Forces and potentials from energy bounds for ¹A₁ and ³A₁ in BeH₄⁶⁺ (square pyramid, R = 1.5 bohr)

Two electrons move in the continuum around fixed nuclei: Be is the apex of a square pyramid with every edge R, and H(1), H(2), H(3) and H(4) go round its base, where R = 1.5. In atomic units Ĥ = h₁ + h₂ + 1/r₁₂, with h = −∇²/2 − 4/r_Be − 1/r_H(1) − 1/r_H(2) − 1/r_H(3) − 1/r_H(4). Energies omit the nuclear repulsion, 4·1/1.5 + 4·4/1.5 + 2·1/2.121 ≈ 14.276. The point group is C4v, with Be at (0, 0, 0.53) and H(1) at (1.06, 0, −0.53) and the others placed by symmetry. In each of the sectors ¹A₁ (totally symmetric) and ³A₁, the levels are E₀ ≤ E₁ ≤ …, with each multiplet counted once. What does an enclosure of E₀ prove about the exact state?

Bounds are rounded outwards (lower ones and ρ down, upper ones up), and the factor 2λ + 2c − s is rounded up. Relative widths come from the printed numbers.

Certified lower bounds on the levels of h include −10.682 (1a₁), −5.463 (2a₁), −3.965 (3a₁) and −3.229 (4a₁). Their sums bound the levels of Ĥ, as the repulsion is positive. Bazley's projection, 1/r₁₂ ≥ (Q r₁₂ Q)⁻¹ with Q spanned by the pairs of 39 orbitals, restores part of it:

sector | some low configurations without repulsion | Bazley's E₀ ≥ | Bazley's E₁ ≥
¹A₁ | (1a₁)² −21.364, 1a₁ 2a₁ −16.145, 1a₁ 3a₁ −14.647 | −19.240 | −15.207
³A₁ | 1a₁ 2a₁ −16.145, 1a₁ 3a₁ −14.647, 1a₁ 4a₁ −13.911 | −15.323 | −13.811

A normalized ψ of K correlated Gaussians has λ = ⟨Ĥ⟩ and r = (Ĥ − λ)ψ. Even with half its kinetic energy, h is certified to stay above −21. So with T the electrons' kinetic energy and any s > 0, Ĥ + c ≥ (T + s)/2 for c = 42 + s/2. Given ρ ≤ E₁ and μ ≥ ⟨r|(Ĥ + c)⁻¹|r⟩, the weighted Temple inequality bounds λ − E₀ by ε = μ(ρ + c)/(ρ − λ). Where Bazley's bound on E₀ is closer, ε is the distance to that. The part χ of ψ orthogonal to the exact state lies above ρ and has ⟨χ|Ĥ − E₀|χ⟩ ≤ ε, so ‖χ‖² ≤ b = ε/(ρ − λ) and ⟨χ|T|χ⟩ ≤ τ = 2ε + (2λ + 2c − s)b. By hydrogen's inequality ⟨χ|1/r|χ⟩ ≤ ‖χ‖‖∇χ‖, its 1/r₁₂ is at most √(bτ), and its Σ1/r over both electrons twice that. For an operator A ≥ 0, √⟨A⟩ obeys the triangle inequality, so the exact mean lies between the two values (√⟨ψ|A|ψ⟩ ± √⟨χ|A|χ⟩)², once the larger is divided by 1 − b. Each step is rounded outwards, with μ covering the rounding of λ, and each ± has one more unit in its last digit for the rounding of the root before it.

¹A₁ has ρ = −15.207, s = 10 and c = 47. Some smaller bases give:

K | λ | μ | ε | b | τ | √(T in ψ) ± √τ | exact T
16 | −19.0306 | 0.00323 | 0.0269 | 0.00704 | 0.378 | 3.679 ± 0.616 | [9.3, 18.6]
32 | −19.03175 | 0.000420 | 0.00350 | 0.000916 | 0.0491 | 3.679 ± 0.223 | [11.9, 15.3]
64 | −19.031906 | 2.08×10⁻⁵ | 0.000173 | 4.53×10⁻⁵ | 0.00243 | 3.6786 ± 0.0494 | [13.17, 13.90]

At K = 128 (100 s), λ = −19.0319135 and μ = 2.53×10⁻⁶. Rounding up, ε = 0.0000211, b = 0.0000211/3.8249135 = 5.52×10⁻⁶, τ = 2·0.0000211 + 45.94·5.52×10⁻⁶ = 0.000296 and √(bτ) = 4.05×10⁻⁵.

A | mean in ψ | its root ± √(bound in χ) | exact mean | relative width
T | 13.53214 | 3.6786 ± 0.0174 | [13.40, 13.67] | 2.0%
1/r₁₂ | 2.172323 | 1.47388 ± 0.00638 | [2.153, 2.192] | 1.8%
Σ1/r_Be | 7.328150 | 2.70706 ± 0.00901 | [7.279, 7.378] | 1.4%
Σ1/r_H(1) | 1.355945 | 1.16445 ± 0.00901 | [1.335, 1.378] | 3.2%

³A₁ has ρ = −13.811, s = 10 and c = 47. Some smaller bases give:

K | λ | μ | ε | b | τ | √(T in ψ) ± √τ | exact T
16 | −15.306 | 0.00849 | 0.017 | 0.0114 | 0.643 | 3.157 ± 0.803 | [5, 16]
32 | −15.3104 | 0.00109 | 0.0126 | 0.00841 | 0.475 | 3.158 ± 0.691 | [6.0, 15.0]
64 | −15.31083 | 0.000108 | 0.00239 | 0.00160 | 0.0902 | 3.158 ± 0.302 | [8.1, 12.0]

At K = 128 (110 s), λ = −15.310872 and μ = 1.33×10⁻⁵. Rounding up, ε = 0.000295, b = 0.000295/1.499872 = 0.000197, τ = 2·0.000295 + 53.38·0.000197 = 0.0112 and √(bτ) = 0.00149.

A | mean in ψ | its root ± √(bound in χ) | exact mean | relative width
T | 9.9708 | 3.158 ± 0.107 | [9.3, 10.7] | 14%
1/r₁₂ | 0.79889 | 0.8938 ± 0.0388 | [0.73, 0.87] | 18%
Σ1/r_Be | 4.93370 | 2.2212 ± 0.0547 | [4.69, 5.19] | 10%
Σ1/r_H(1) | 1.58644 | 1.2595 ± 0.0547 | [1.45, 1.73] | 18%

The total energy E is E₀ ∈ [λ − ε, λ] plus the centres' own [14.2761, 14.2762]. The virial theorem gives the force on a uniform stretch, −R dE/dR = E + ⟨T⟩:

state | E | E + ⟨T⟩ | dE/dR | the frame tends to
¹A₁ | [−4.7559, −4.7557] | [8.6441, 8.9143] | [−5.95, −5.76] | expand
³A₁ | [−1.0351, −1.0346] | [8.2649, 9.6654] | [−6.45, −5.50] | expand

The exact means are ordered as follows.
T: ³A₁ < ¹A₁
1/r₁₂: ³A₁ < ¹A₁
Σ1/r_Be: ³A₁ < ¹A₁
Σ1/r_H(1): ¹A₁ < ³A₁